Twelve spin-polarized electrons on Haldane's sphere at 2l = 20 with V₁ and V₃ repulsion

N = 12 spin-polarized electrons share the 21 orbitals of one Landau level on a sphere, a finite shell with l = 10. That is one flux quantum below the value 2l = 2 N − 3 of the Moore–Read ν = 1/2 state. With n_m the number of pairs of angular momentum 2l − m (m odd), and Haldane's pseudopotentials V_m as coefficients,
H = n₁ + 0.75 n₃.
Bound the ground-state energy E.

Bounds are rounded outwards (lower ones down, upper ones up), and the certificate's constant down. Gaps come from the printed numbers.

The 10 numbers n_m ≥ 0 sum to 66. Spread evenly over the pair states they give 20.51, the mean energy of all 293,930 states. The occupations 011111000000111111100 of the L_z orbitals give E ≤ 17.69. An unrestricted determinant (0.1 s) gives E ≤ 17.47. The best vector in 8,150 occupation states (0.4 s) gives E ≤ 15.99. Gaps to the best upper bound are given as shares of the 4.52 gained below that mean.

Minimizing ⟨H⟩ over mean n_m, under conditions that every state obeys, bounds E from below. The rank-k density multipole has the square G_k = 12 + 2 Σ R_k(m) n_m ≥ 0, where the 6j symbol in R_k(m) = 21(−1)^m{10 10 20−m; 10 10 k} makes it a polynomial in x = (20 − m)(21 − m)/220 − 1: R₁ = x, R₂ = (660 x² + 3 x − 220)/437. The nine holes form h_m = n_m − (1/7) w_m ≥ 0 pairs in a channel of w_m states, so n₁ ≥ 39/7, n₃ ≥ 5, n₅ ≥ 31/7 and so on.
The G_k with k ≤ 1 leave the bound at the trivial 0.
With G₁ and G₂ alone, the minimum 6.13 has n₁ ≈ 6.14, n₅ ≈ 45.16 and n₁₉ ≈ 14.70, where R₂ ≈ 0.300, −0.490, 0.973 and G₁ = G₂ = 0. Dually, with rounded multipliers, every V_m ≥ 0.2224 + 0.8190 R₁ + 0.6056 R₂, and Σ R_k n_m ≥ −6, so E ≥ 66·0.2224 − 6·1.4246 ≥ 6.13.
With G₁, …, G₃ alone, the minimum 9.80 has n₁ ≈ 9.80, n₅ ≈ 34.98, n₁₃ ≈ 17.08 and n₁₅ ≈ 4.14, where R₃ ≈ −0.113, −0.148, 0.092, −0.308 and G₁ = G₂ = G₃ = 0. Dually, again with rounded multipliers, every V_m ≥ 0.2991 + 0.7291 R₁ + 0.6661 R₂ + 0.2616 R₃, so E ≥ 66·0.2991 − 6·1.6568 ≥ 9.79.
With G₁, …, G₆ alone, the minimum 10.15 has n₁ ≈ 10.16, n₅ ≈ 33.10, n₁₁ ≈ 12.05, n₁₃ ≈ 5.39 and n₁₉ ≈ 5.30, where R₆ ≈ −0.419, −0.226, 0.232, −0.249, 0.809 and G₁ = G₂ = G₃ = G₆ = 0.
With G₁, …, G₈ alone, the minimum 12.00 has n₁ ≈ 10.17, n₃ ≈ 2.45, n₅ ≈ 24.75, n₇ ≈ 3.95, n₉ ≈ 13.13, n₁₅ ≈ 3.66, n₁₇ ≈ 6.81 and n₁₉ ≈ 1.08, where R₈ ≈ −0.182, −0.173, 0.075, 0.147, −0.305, −0.309, −0.257, 0.673 and G₁ = G₂ = G₃ = G₅ = G₆ = G₇ = G₈ = 0.
Each row gives the bound, and the multipole that its minimum violates most, both from unrounded n_m.
conditions | E ≥ | gap | worst multipole | time
G_k, k ≤ 1 | 0.00 | 354% | G₂ = −50 | <1 ms
G_k, k ≤ 2 | 6.13 | 218% | G₇ = −38 | <1 ms
G_k, k ≤ 3 | 9.80 | 137% | G₆ = −24 | <1 ms
G_k, k ≤ 4 | 9.80 | 137% | G₆ = −24 | <1 ms
G_k, k ≤ 5 | 9.80 | 137% | G₆ = −24 | <1 ms
G_k, k ≤ 6 | 10.15 | 129% | G₇ = −29 | <1 ms
G_k, k ≤ 8 | 12.00 | 88% | G₁₂ = −9.7 | 1 ms
G_k, k ≤ 10 | 12.00 | 88% | G₁₂ = −9.7 | 2 ms
G_k, k ≤ 12 | 12.50 | 77% | G₁₃ = −1.2 | 2 ms
G_k, k ≤ 16 | 12.68 | 73% | all ≥ 0 | 3 ms
all G_k, holes | 13.24 | 61% | all ≥ 0 | 6 ms

A rounded certificate for the full linear program subtracts
0.3678 G₁ + 0.2955 G₂ + 0.1024 G₃ + 0.019 G₆ + 0.0164 G₇ + 0.0459 G₁₂ + 0.0646 G₁₃ + 0.3773 h₃ + 0.0227 h₁₁
from H, leaving the constant −8.9911 and pair energies ≥ 0.3368. So E ≥ 66·0.3368 − 8.9911 ≥ 13.23. The best trial state's excess of 2.76 over that sits, by unrounded values, in h₃ (37%), G₃ (25%), G₂ (19%), G₁₃ (7%) and G₁₂ (5%), with the other 7% in smaller terms. The unrounded certificate, which isn't printed, proves the stronger 13.24.

For cubic O, O†O + OO† has no three-body part, so it constrains the n_m too. Its positivity for O = a†a†a† (T1: 25 blocks up to 4×4, 30 ms) gives 14.65 (gap 30%). Adding O = a†a†a (T2: 29 blocks up to 10×10, 70 ms) gives 15.51 (gap 11%). In all, 15.51 ≤ E ≤ 15.99, with the lower bound from the run with T2, whose own certificate isn't printed.

The mean n_m at each optimum, and the structure factor from all the unrounded n_m (uncertified):
m | x | spread evenly | linear program | + T1, T2 | best trial
1 | 0.73 | 12.26 | 9.50 | 9.80 | 10.24
3 | 0.39 | 11.00 | 5.00 | 7.62 | 7.66
5 | 0.09 | 9.74 | 20.81 | 15.87 | 14.58
7 | −0.17 | 8.49 | 9.15 | 8.63 | 8.29
9 | −0.40 | 7.23 | 6.41 | 7.51 | 8.19
11 | −0.59 | 5.97 | 2.71 | 4.91 | 5.82
13 | −0.75 | 4.71 | 2.80 | 3.27 | 3.68
15 | −0.86 | 3.46 | 3.53 | 3.84 | 3.65
17 | −0.95 | 2.20 | 3.58 | 3.28 | 2.88
19 | −0.99 | 0.94 | 2.50 | 1.27 | 1.00
G_k/12 for k = 1, …, 12, linear program: 0, 0, 0, 2.13, 0.33, 0, 0, 0.86, 1.29, 1.15, 0.36, 0.
+ T1, T2: 0.01, 0.12, 0.34, 1.34, 0.49, 0.26, 0.30, 0.57, 1.07, 0.77, 0.42, 0.19.
Best trial: 0.00, 0.14, 0.56, 1.05, 0.49, 0.31, 0.30, 0.53, 1.03, 0.74, 0.44, 0.24.

With the same H and other fluxes:
2l | E ≥ | E ≤
18 | 18.37 | 19.01
19 | 16.89 | 17.63
20 | 15.51 | 15.99
21 | 14.25 | 15.17
The cusp E(19) + E(21) − 2E(20) lies between −0.84 and 1.78, which leaves its sign open.